Two-electron density-matrix bounds for methyl nitrite (CH₃ONO), (4e, 4o)

The model geometry is Cs, with these bond lengths in Å: C–O1 1.42; N–O1 1.33; N–O2 1.20; C–H1 1.09; C–H2, C–H3 1.09. Angles: N–O1–C 119°, O2–N–O1 117°, H1–C–O1 106°, H2–C–O1 110°. Dihedrals: H2–C–O1–N −60°, O2–N–O1–C 0°, N–O1–C–H1 180°. H is the Coulomb Hamiltonian of 4 electrons in the 4 natural orbitals of a ¹A′ CASSCF/cc-pVDZ solution, with 14 inner orbitals (12 a′, 2 a″) kept full. This finite model is defined by its integrals in double precision, and its lower bounds say nothing about the continuum.

Orbitals (Cs labels; main atomic weights):
1 (a′): σ(C–O1); O1 2p 59%, C 2p 29%
2 (a″): π(N–O2); O2 2p 62%, N 2p 34%
3 (a″): π*(N–O2); N 2p 55%, O2 2p 37%
4 (a′): σ*(C–O1); C 2p 44%, O1 2p 23%

The determinant Φ with occupations |2200⟩ lies at −243.6824 hartree. E is H's lowest singlet eigenvalue, in millihartree (mEh) from there, and −E will be called the correlation energy. How closely does each positivity condition bound E, and what does it forbid?

Energy bounds are rounded outwards (lower ones down, upper ones up). The gaps and percentages that follow come from the printed numbers, and are rounded down where marked ≥.

⟨H⟩ is linear in the one- and two-electron density matrices (the moments), so its minimum under conditions that every state obeys is a lower bound, here certified in interval arithmetic. The minimizing moments are called the optimum. With annihilators a, occupations n = a†a and their total N, ⟨B†B⟩ ≥ 0 for any linear combination B of monomials aa (D), a†a† (Q) or a†a (G). For aaa (T1) or a†aa (T2), the three-electron terms cancel in ⟨B†B + BB†⟩ ≥ 0. The moments are spin-invariant, and obey the sum rules ⟨X(N − 4)⟩ = ⟨XS_z⟩ = 0 for X = 1 or a†a. So the 4 electrons form 3 singlet and 3 triplet pairs, as do the 4 holes. The 50 distinct moments fill blocks of these sizes.
operators | A′ | A″
D, Q, spin 0 | 6 | 4
D, Q, spin 1 | 2 | 4
G, spin 0 | 8 | 8
G, spin 1 | 8 | 8
T1, spin 1/2 | 10 | 10
T1, spin 3/2 | 2 | 2
T2, spin 1/2 | 32 | 32
T2, spin 3/2 | 12 | 12

H couples Φ by V = 193 mEh to a function with occupations |2020⟩ that lies Δ = 810 above it, so those two alone reach about Δ/2 − √(V² + Δ²/4) = −44. Full CI (12 ¹A′ functions) gives a state Ψ with the leading weights |2200⟩ 0.9417, |2020⟩ 0.0475, |0202⟩ 0.0097, |0022⟩ 0.0005, |1111⟩ 0.0003 and occupations 1.979, 1.903, 0.097, 0.021. Ψ proves E ≤ −65.2405 and is numerically exact, so a lower bound's gap to that is its own slack. Among cheaper upper bounds, CISD (9 functions) gives −63.75 and CISDT (11 functions) gives −63.79.

In the ladder, Pauli caps each spin orbital at one electron. An eigenvalue is the least value of a condition's mean square over B with coefficients of norm 1, and the last column has those below −10⁻⁵ of the next two conditions, at each optimum.
conditions | E ≥ | gap | gap over −E | seconds | eigenvalues
D | −917 | 851.7595 | 1306% | 0.01 | Q −1.0, G −2.0
D+Pauli | −917 | 851.7595 | 1306% | 0.01 | Q −1.0, G −2.0
DQ | −90.6 | 25.3595 | 39% | 0.01 | G −0.15, T1 −0.068
DG | −65.564 | 0.3235 | 0.50% | 0.01 | Q −0.017, T1 −0.017
DQG | −65.483 | 0.2425 | 0.37% | 0.02 | T1 −0.0070, T2 −0.013
DQG+T1 | −65.2650 | 0.0245 | 0.038% | 0.02 | T2 −0.00022
DQG+T2 | −65.2430 | 0.0025 | 0.0038% | 0.04 | –
DQG+T1+T2 | −65.2430 | 0.0025 | 0.0038% | 0.05 | –

The D+Pauli optimum violates Q, for example on orbital 1 [σ(C–O1)]. For B = a†₁↑a†₁↓, B†B = (1−n₁↑)(1−n₁↓) = 1 − n₁↑ − n₁↓ + n₁↑n₁↓ has the mean 0.010 in Ψ, but −0.966 in that optimum. In all, Q closes 97% of the D+Pauli gap. Imposing this inequality alone gives E ≥ −219.0, or 84% of the gain from Q.

The DQ optimum violates G, for example on orbitals 1 [σ(C–O1)], 2 [π(N–O2)], 3 [π*(N–O2)] and 4 [σ*(C–O1)]. Take B₁ = a†₃↑a₂↑, B₂ = a†₂↓a₃↓ and B₃ = a†₁↑a₄↑.
rounded mean of | Ψ | DQ
B₁†B₁ = n₂↑(1−n₃↑) = n₂↑ − n₂↑n₃↑ | 0.952 | 0.956
B₂†B₂ = (1−n₂↓)n₃↓ = n₃↓ − n₂↓n₃↓ | 0.048 | 0.044
B₃†B₃ = (1−n₁↑)n₄↑ = n₄↑ − n₁↑n₄↑ | 0.010 | 0.021
B₁†B₂ = a†₂↑a₃↑a†₂↓a₃↓ = a†₂↑a†₂↓a₃↓a₃↑ | −0.214 | −0.219
B₁†B₃ = a†₂↑a₃↑a†₁↑a₄↑ = −a†₁↑a†₂↑a₄↑a₃↑ | −0.008 | −0.139
B₂†B₃ = a†₃↓a₂↓a†₁↑a₄↑ = −a†₁↑a†₃↓a₄↑a₂↓ | 0.003 | −0.003
For B = B₁ + 2B₂ + 2B₃, the last column gives ⟨B†B⟩ = 0.956 + 4×0.044 + 4×0.021 − 4×0.219 − 4×0.139 − 8×0.003 = −0.240, against 0.320 in Ψ. In all, G closes 99.0% of the DQ gap. Imposing this 3×3 block alone gives E ≥ −77.92, or 50% of the gain from G.

The DG optimum violates Q, for example on orbitals 1 [σ(C–O1)], 2 [π(N–O2)] and 3 [π*(N–O2)]. Take B₁ = a†₁↑a†₁↓ and B₂ = a†₂↑a†₃↓.
rounded mean of | Ψ | DG
B₁†B₁ = (1−n₁↑)(1−n₁↓) = 1 − n₁↑ − n₁↓ + n₁↑n₁↓ | 0.010 | 0.010
B₂†B₂ = (1−n₂↑)(1−n₃↓) = 1 − n₂↑ − n₃↓ + n₂↑n₃↓ | 0.000 | 0.000
B₁†B₂ = a₁↓a₁↑a†₂↑a†₃↓ = a†₂↑a†₃↓a₁↓a₁↑ | 0.000 | 0.012
In the last column B₂ has a mean square of about zero, which by Cauchy–Schwarz leaves no room for such a cross term. For B = B₁ − B₂, ⟨B†B⟩ = 0.010 + 0.000 − 2×0.012 = −0.014, against 0.010 in Ψ. In all, Q closes 25% of the DG gap. Imposing this 2×2 block alone gives E ≥ −65.516, or 59% of the gain from Q. All of Q on these 3 orbitals gives E ≥ −65.501, or 78% of that gain.

The DQG optimum violates T1, for example on orbitals 1 [σ(C–O1)], 2 [π(N–O2)] and 3 [π*(N–O2)]. Take B₁ = a₂↓a₂↑a₁↑ and B₂ = a₃↓a₃↑a₁↑ (braces are anticommutators).
rounded mean of | Ψ | DQG
{B₁†, B₁} = n₁↑n₂↑n₂↓ + (1−n₁↑)(1−n₂↑)(1−n₂↓) = 1 − n₁↑ − n₂↑ − n₂↓ + n₁↑n₂↑ + n₁↑n₂↓ + n₂↑n₂↓ | 0.942 | 0.959
{B₂†, B₂} = n₁↑n₃↑n₃↓ + (1−n₁↑)(1−n₃↑)(1−n₃↓) | 0.057 | 0.041
{B₁†, B₂} = [n₁↑ + (1−n₁↑)]a†₂↑a†₂↓a₃↓a₃↑ = a†₂↑a†₂↓a₃↓a₃↑ | −0.214 | −0.214
In the last column the cross term's size exceeds the Cauchy–Schwarz limit √(0.959×0.041) = 0.198. For B = B₁ + 4B₂, ⟨B†B + BB†⟩ = 0.959 + 16×0.041 − 8×0.214 = −0.097, against 0.142 in Ψ. In all, T1 closes 90% of the DQG gap. Imposing this 2×2 block alone gives E ≥ −65.450, or 15% of the gain from T1. All of T1 on these 3 orbitals gives E ≥ −65.4006, or 38% of that gain.

The DQG optimum violates T2, for example on orbitals 1 [σ(C–O1)], 2 [π(N–O2)] and 3 [π*(N–O2)]. Take B₁ = a†₃↓a₂↑a₁↓ and B₂ = a†₂↓a₃↑a₁↓.
rounded mean of | Ψ | DQG
{B₁†, B₁} = n₁↓n₂↑(1−n₃↓) + (1−n₁↓)(1−n₂↑)n₃↓ = n₃↓ + n₁↓n₂↑ − n₁↓n₃↓ − n₂↑n₃↓ | 0.942 | 0.959
{B₂†, B₂} = n₁↓(1−n₂↓)n₃↑ + (1−n₁↓)n₂↓(1−n₃↑) | 0.057 | 0.041
{B₁†, B₂} = −[n₁↓ + (1−n₁↓)]a†₂↑a†₂↓a₃↓a₃↑ = −a†₂↑a†₂↓a₃↓a₃↑ | 0.214 | 0.214
In the last column the cross term's size exceeds the Cauchy–Schwarz limit √(0.959×0.041) = 0.198. For B = B₁ − 4B₂, ⟨B†B + BB†⟩ = 0.959 + 16×0.041 − 8×0.214 = −0.097, against 0.142 in Ψ. In all, T2 closes 99% of the DQG gap. Imposing this 2×2 block alone gives E ≥ −65.450, or 14% of the gain from T2. All of T2 on these 3 orbitals gives E ≥ −65.3707, or 47% of that gain.

T2 closes 90% of the DQG+T1 gap. Its eigenvalue −0.00022 at that optimum belongs to B = 0.56 n₃↑a₂↑ + 0.48 n₃↓a₂↑ + 0.34 a†₂↓a₃↓a₂↑ − 0.28 a†₂↓a₃↓a₃↑ − 0.26 n₃↓a₃↑ + …

The optima's moments, here and above, are uncertified. In this selection, n with no arrow counts both spins.
rounded mean of | Ψ | DQG+T1+T2 | DQG+T1 | DQG | DQ
n₁ | 1.979 | 1.979 | 1.979 | 1.979 | 1.959
n₂ | 1.903 | 1.903 | 1.903 | 1.903 | 1.913
n₃ | 0.097 | 0.097 | 0.097 | 0.097 | 0.087
n₄ | 0.021 | 0.021 | 0.021 | 0.021 | 0.041
a†₃↑a†₃↓a₂↓a₂↑ | −0.214 | −0.214 | −0.214 | −0.214 | −0.219
a†₄↑a†₄↓a₁↓a₁↑ | −0.101 | −0.101 | −0.101 | −0.101 | −0.163

So −65.2430 ≤ E ≤ −65.2405. CISD provably holds at least 63.75/65.483 ≥ 97.3% of the correlation energy by DQG, and 63.75/65.2430 ≥ 97.7% by DQG+T1+T2.